Covering a molecule with small reduced density matrices: two C–H σ bonds and one Zn–C σ bond of dimethylzinc with its Zn–C3 bond stretched to 2.40 Å

Dimethylzinc (C₂H₆Zn, SMILES C[Zn]C, with its heavy atoms numbered from the left), with its Zn–C3 bond stretched from 2.04 to 2.40 Å. Bond lengths in Å: C3–H7, C3–H9 1.09. We keep 6 electrons in 6 localized RHF/def2-SVP orbitals, and freeze the other 42. Filled in the mean field: 1 = σ(C3–H7), 2 = σ(C3–H9), 3 = σ(Zn–C3). Empty: 4 = σ*(Zn–C3), 5 = σ*(C3–H9), 6 = σ*(C3–H7).

H = Σ h_pq E_pq + ½ Σ (pq|rs)(E_pq E_rs − δ_qr E_ps), where E_pq = a_p†a_q + b_p†b_q, and a and b annihilate up and down electrons. Our bounds are for this finite model, defined by these rounded integrals, with h_pq = h_qp, (pq|rs) = (qp|rs) = (rs|pq) and all others zero. Repulsion integrals under 15 were replaced by their mean field. All energies are in millihartree.
h11 = −2815, h22 = −2815, h33 = −2318, h44 = −1765, h55 = −1985, h66 = −1984, h12 = −150, h13 = −123, h14 = 33, h15 = −56, h16 = −302, h23 = −123, h24 = 33, h25 = −302, h26 = −56, h34 = 545, h35 = −11, h36 = −11, h45 = −6, h46 = −6, h56 = 43
(11|11) = 686, (11|22) = 402, (11|33) = 370, (11|44) = 325, (11|55) = 416, (11|66) = 629, (22|22) = 685, (22|33) = 370, (22|44) = 325, (22|55) = 629, (22|66) = 416, (33|33) = 482, (33|44) = 404, (33|55) = 379, (33|66) = 379, (44|44) = 374, (44|55) = 335, (44|66) = 335, (55|55) = 630, (55|66) = 431, (66|66) = 630
(12|12) = 16, (13|13) = 19, (15|15) = 20, (16|16) = 150, (23|23) = 19, (25|25) = 150, (26|26) = 20, (34|34) = 106, (35|35) = 19, (36|36) = 19, (45|45) = 16, (46|46) = 16, (56|56) = 22
(11|12) = 20, (11|13) = 17, (11|25) = 90, (11|26) = 28, (11|34) = −115, (11|35) = −18, (11|36) = 24, (11|45) = 25, (22|12) = 20, (22|15) = 28, (22|16) = 90, (22|23) = 17, (22|34) = −115, (22|35) = 24, (22|36) = −18, (22|46) = 25, (33|13) = 22, (33|14) = −16, (33|16) = 76, (33|23) = 22, (33|24) = −16, (33|25) = 76, (33|34) = −86, (33|56) = −18, (44|16) = 69, (44|25) = 69, (44|34) = −58, (55|15) = 20, (55|16) = 99, (55|34) = −124, (55|35) = 16, (55|46) = 21, (66|25) = 99, (66|26) = 20, (66|34) = −124, (66|36) = 16, (66|45) = 21
(12|15) = 15, (12|26) = 15, (13|36) = 15, (15|56) = 18, (16|25) = 39, (16|34) = −45, (23|35) = 15, (25|34) = −45, (26|56) = 18, (35|45) = −15, (36|46) = −15

We want to raise a lower bound on the energy E of the lowest singlet by treating small clusters of orbitals exactly. Which clusters should they be, and how much does it matter that they agree where they overlap? The variational 2-RDM (two-electron reduced density matrix) lower bound, or bootstrap, is a semidefinite program. Its unknowns are the one- and two-body moments (expectation values), and it minimizes ⟨H⟩ under conditions that the true state meets. The moments that it finds, the minimizer, need not be those of any state. They can be taken real, and averaged over spin rotations. We start with the sum rules ⟨N⟩ = 6, ⟨E_pq N⟩ = 6⟨E_pq⟩ and ⟨S²⟩ = 0, and with ⟨O†O⟩ ≥ 0 for every O that removes two electrons (the P condition), adds two (Q) or moves one (G). At each step we try several further conditions, and keep the cheapest that gains at least nine tenths as much as the best.

For orbital 1, say, α1 = a1†a1, β1 = b1†b1, α1′ = 1 − α1, n1 = E11, and m1 = 2 − n1. A configuration lists the number of electrons in each orbital. The upper bound comes from a trial state, here the lowest singlet eigenvector, at −9635.130. Its main configurations, with their weights rounded down, are 222000 95.8%, 220200 1.9%, 202020 0.70%, 022002 0.70%, 121101 0.19%, 211110 0.19%. Numbers are computed in floating point unless they are called proved. Proved bounds are rounded outwards. Unproved energies and gains can be off by 1 in their last digit, as we round them so that they add up. Working uses the printed numbers, an expectation value given without working uses the unrounded moments, and a 0 may be a small number rounded.

Step 1. P, Q and G give −9637.891, which leaves a gap of 2.761. We show a few of the moments, rounded, in units of 10⁻⁴. We mostly pick ones that differ a lot from the trial state's, or that a test below depends on.
moment | meaning | trial state | minimizer
m1n6 | holes in σ(C3–H7) times electrons in σ*(C3–H7) | 327 | 377
m2m3 | holes in σ(C3–H9) times holes in σ(Zn–C3) | 35 | 181
m3n5 | holes in σ(Zn–C3) times electrons in σ*(C3–H9) | 35 | 183
m3n6 | holes in σ(Zn–C3) times electrons in σ*(C3–H7) | 35 | 183
E21² | a pair from σ(C3–H7) to σ(C3–H9) | 27 | 77
E42² | a pair from σ(C3–H9) to σ*(Zn–C3) | 19 | 235
E52² | a pair from σ(C3–H9) to σ*(C3–H9) | −1706 | −1782
Against the trial state, the minimizer changes the terms of H that move no electrons by +4.20. Among the others, it saves most on moving a pair from σ(C3–H9) to σ*(C3–H9) (−1.15), then a pair from σ(C3–H7) to σ*(C3–H7) (−1.15), then a pair from σ(Zn–C3) to σ*(Zn–C3) (−0.57).
With K = n4 + n5 + n6 electrons excited, ⟨K(K − 1)⟩/⟨K⟩ would be 1 for double excitations alone. It is 1.05 in the trial state and 1.87 in the minimizer, whose excitations come in larger bunches.

Erdahl's T1 condition is ⟨O†O + OO†⟩ ≥ 0 for any sum O of products of three annihilators. The three-body terms cancel. T2 is like T1, but for products of a creator followed by two annihilators. The negative eigenvalues of the whole T1 matrix, over spin orbitals, add up to −1213 in those units, with most weight on products of the orbitals 136 (7%), 235 (7%), 245 (6%) and 146 (6%). Those of T2 add up to −5801, led by 4†35 (3%), 4†36 (3%), 3†34 (3%) and 4†25 (3%).

To find the numbered tests, we scan thousands of simple inequalities at the minimizer, and pick a few that it breaks, favouring short ones with a large estimated gain.

(1) This tests the amplitude for moving a pair from σ(C3–H7) to σ(C3–H9) with the T1 operators u = a1b1a6 and v = a2b2a6, writing (u,v) for ⟨u†v + vu†⟩.
(u,u) = ⟨α1β1α6 + α1′β1′α6′⟩ = ⟨α6 + α1′β1′ − α1′α6 − β1′α6⟩ = 102 + 87 − 100 − 88 = 1
(v,v) = ⟨α2β2α6 + α2′β2′α6′⟩ = ⟨α6 + α2′β2′ − α2′α6 − β2′α6⟩ = 102 + 87 − 23 − 23 = 143
(u,v) = ⟨a2†b2†b1a1⟩ = 38
For O = 5u − v, (O,O) = 25(1) + 143 − 10(38) = −212, which is impossible. The trial state gives 82.

(2) This tests the amplitude for moving a pair from σ(Zn–C3) to σ*(Zn–C3) with the T2 operators u = b2†a3a4, v = b3†a2a4 and w = b4†a2a3.
(u,u) = ⟨β2′α3α4 + β2α3′α4′⟩ = ⟨α3′ − β2′α3′ + β2′α4 − α3′α4⟩ = 240 − 44 + 41 − 239 = −2, which is already impossible
(v,v) = ⟨α2β3′α4 + α2′β3α4′⟩ = ⟨α2′ − α2′β3′ − α2′α4 + β3′α4⟩ = 105 − 44 − 48 + 221 = 234
(w,w) = ⟨α2α3β4′ + α2′α3′β4⟩ = ⟨1 − α2′ − α3′ − β4 + α2′α3′ + α2′β4 + α3′β4⟩ = 10000 − 105 − 240 − 245 + 47 + 41 + 221 = 9719
(u,v) = ⟨−a3†b3†b2a2⟩ = −8
(u,w) = ⟨a4†b4†b2a2⟩ = 117
(v,w) = ⟨−a4†b4†b3a3⟩ = 1427
For O = 11u + 6v − w, (O,O) = 121(−2) + 36(234) + 9719 + 132(−8) − 22(117) − 12(1427) = −2853, which is impossible. The trial state gives 2095.

We can ask that a few orbitals have a positive reduced density matrix, with only the electron numbers and spins that the other orbitals can complete. Its higher moments are new unknowns, shared with any other condition on those orbitals.
A condition's cost is its number of Lagrange multipliers: one for an equation or inequality, and r(r + 1)/2 for each spin block with r rows, which makes 2034 for P, Q and G. Its least eigenvalue is that of its matrix at the current minimizer, in the moments' units, with a row for each distinct product of operators. Its gain is the rise in the bound when we add it and solve again. A density matrix has a row for each allowed state. Higher moments are chosen to make the least eigenvalue as large as possible, even where kept conditions share them.
We rank the small sets of orbitals by an estimate of their gain, and try the leading ones and a few others.
condition | cost | least eigenvalue | gain
density matrix of {1,2,6} | 105 | −0.76 | 0.290
density matrix of {1,5,6} | 105 | −1.2 | 0.311
density matrix of {2,3,4} | 105 | −2.7 | 0.367
density matrix of {2,3,5} | 105 | −1.3 | 0.188
density matrix of {2,5,6} | 105 | −1.2 | 0.311
We keep the density matrix of {2,3,4}, and the gap falls to 2.394.

T2′ extends T2 by letting each of its two squares add its own single annihilators, on any of the same orbitals, to O. Braces limit O to some orbitals. Doublet or quartet limits O to that spin. Occupation probabilities are only the diagonal of a density matrix: each pattern of up and down electrons on the orbitals gets a nonnegative probability. Three-positivity is ⟨O†O⟩ ≥ 0 for every O with terms of degree one and three, with the three-body moments as new unknowns.
How much of that density matrix was needed? Each of these follows from it, and is tried in its place.
condition | cost | least eigenvalue | gain | part of its gain
occupation probabilities of {2,3,4} | 36 | −0.10 | 0.002 | 1%
T1 on {2,3,4} | 37 | −5.9 | 0.034 | 9%
quartet T2 on {2,3,4} | 45 | −20 | 0.215 | 59%
density matrices of {2,3}, {2,4} and {3,4} | 45 | 0.04 | 0.000 | 0%
T2′ on {2,3,4} | 606 | −24 | 0.258 | 70%
T1 on {2,3,4} plus T2′ on {2,3,4} | 643 | – | 0.258 | 70%
three-positivity on {2,3,4} | 1094 | −31 | 0.322 | 88%

Step 2. The unit is now 10⁻⁵.
moment | meaning | trial state | minimizer
m1m2 | holes in σ(C3–H7) times holes in σ(C3–H9) | 151 | 851
m1m3 | holes in σ(C3–H7) times holes in σ(Zn–C3) | 349 | 1965
m2n5 | holes in σ(C3–H9) times electrons in σ*(C3–H9) | 3270 | 3630
m3n6 | holes in σ(Zn–C3) times electrons in σ*(C3–H7) | 352 | 1855
E61² | a pair from σ(C3–H7) to σ*(C3–H7) | −17045 | −17787
⟨K(K − 1)⟩/⟨K⟩ is 1.75, against 1.05 in the trial state.

(3) This tests the amplitude for moving a pair from σ(C3–H7) to σ(C3–H9) with the T2 operators u = b2†a1a6, v = b6†a1a6 and w = b1†a2a6.
(u,u) = ⟨α1β2′α6 + α1′β2α6′⟩ = ⟨α1′ − α1′β2′ − α1′α6 + β2′α6⟩ = 1038 − 220 − 998 + 192 = 12
(v,v) = ⟨α1α6β6′ + α1′α6′β6⟩ = ⟨α6 − α1′α6 + α1′β6 − α6β6⟩ = 1025 − 998 + 879 − 905 = 1
(w,w) = ⟨β1′α2α6 + β1α2′α6′⟩ = ⟨α2′ − β1′α2′ + β1′α6 − α2′α6⟩ = 1019 − 220 + 879 − 195 = 1483
(u,v) = ⟨b6†b2α1′ − b6†b2α6⟩ = 36 − 3 = 33
(u,w) = ⟨−a2†b2†b1a1⟩ = −357
(v,w) = ⟨−a2†b6†b1a1⟩ = 6
For O = 5u − 2v + w, (O,O) = 25(12) + 4(1) + 1483 − 20(33) + 10(−357) − 4(6) = −2467, which is impossible. The trial state gives 1170.

(4) This tests the amplitude for moving a pair from σ(C3–H7) to σ(C3–H9) with the T1 operators u = a2b2a5 and v = a1b1a5.
(u,u) = ⟨α2β2α5 + α2′β2′α5′⟩ = ⟨α5 + α2′β2′ − α2′α5 − β2′α5⟩ = 999 + 834 − 975 − 840 = 18
(v,v) = ⟨α1β1α5 + α1′β1′α5′⟩ = ⟨α5 + α1′β1′ − α1′α5 − β1′α5⟩ = 999 + 867 − 243 − 233 = 1390
(u,v) = ⟨a2†b2†b1a1⟩ = 357
For O = 5u − v, (O,O) = 25(18) + 1390 − 10(357) = −1730, which is impossible. The trial state gives 818.

An independent density matrix keeps its higher moments to itself, which matters only if it has two or more orbitals in common with another.
condition | cost | least eigenvalue | gain if independent | gain
density matrix of {1,2,3} | 105 | −2.1 | 0.000 | 0.002
density matrix of {1,2,5} | 105 | −6.5 | – | 0.184
density matrix of {1,2,6} | 105 | −9.5 | – | 0.225
density matrix of {1,3,4} | 105 | −31 | 0.284 | 0.284
density matrix of {1,5,6} | 105 | −6.2 | – | 0.183
density matrix of {2,5,6} | 105 | −9.4 | – | 0.188
We keep the density matrix of {1,3,4}, and the gap falls to 2.110.

Step 3. The unit is now 10⁻⁴.
moment | meaning | trial state | minimizer
m1m2 | holes in σ(C3–H7) times holes in σ(C3–H9) | 15 | 82
n4n5 | electrons in σ*(Zn–C3) times electrons in σ*(C3–H9) | 31 | 123
n4n6 | electrons in σ*(Zn–C3) times electrons in σ*(C3–H7) | 31 | 123
E21² | a pair from σ(C3–H7) to σ(C3–H9) | 27 | 77
E52² | a pair from σ(C3–H9) to σ*(C3–H9) | −1706 | −1763
⟨K(K − 1)⟩/⟨K⟩ is 1.57, against 1.05 in the trial state.

The negative eigenvalues of T1 add up to −814, led by 234 (8%), 134 (8%), 256 (7%) and 156 (7%). Those of T2 add up to −3573, led by 1†25 (3%), 2†16 (3%), 5†34 (3%) and 6†34 (3%).

(5) This tests the amplitude for moving a pair from σ(C3–H7) to σ(C3–H9) with the T2 operators u = b1†a2a5 and v = b2†a1a5.
(u,u) = ⟨β1′α2α5 + β1α2′α5′⟩ = ⟨α2′ − β1′α2′ + β1′α5 − α2′α5⟩ = 102 − 21 + 18 − 98 = 1
(v,v) = ⟨α1β2′α5 + α1′β2α5′⟩ = ⟨α1′ − α1′β2′ − α1′α5 + β2′α5⟩ = 102 − 21 − 19 + 84 = 146
(u,v) = ⟨−a2†b2†b1a1⟩ = −38
For O = 4u + v, (O,O) = 16(1) + 146 + 8(−38) = −142, which is impossible. The trial state gives 109.

condition | cost | least eigenvalue | gain
density matrix of {1,2,5} | 105 | −1.0 | 0.235
density matrix of {1,2,6} | 105 | −0.99 | 0.235
density matrix of {1,5,6} | 105 | −0.66 | 0.160
density matrix of {2,5,6} | 105 | −0.66 | 0.159
density matrix of {3,5,6} | 105 | −0.54 | 0.014
The last addition has raised the gain of the density matrix of {1,2,5} from 0.184 to 0.235. We keep the density matrix of {1,2,5}, and the gap falls to 1.875.

In one more step we solve with 4 conditions, but the one that we would keep narrows the gap by only 5%. We stop without it.

These three additions cost 315. Leaving out each addition in turn would lose 0.294, 0.335 and 0.235. For comparison, P, Q and G would leave 1.389 with the density matrices of all triples at a cost of 2100, or 0.633 with all of T1 at a cost of 2695, or 0.070 with all of T2′ at a cost of 30201.

For the conditions that we kept, the Lagrange multipliers write H as a constant plus terms with nonnegative expectation values (a sum-of-squares certificate, too long to print). Rounding them and the trial state, checking in exact arithmetic and rounding the result outwards proves −9637.006 ≤ E ≤ −9635.129.
Evaluating the certificate in the trial state shows where the remaining gap is, rounded so as to add up: 0.198 in P, 0.185 in Q, 1.030 in G, 0.158 in the density matrix of {2,3,4}, 0.156 in the density matrix of {1,3,4} and 0.148 in the density matrix of {1,2,5}.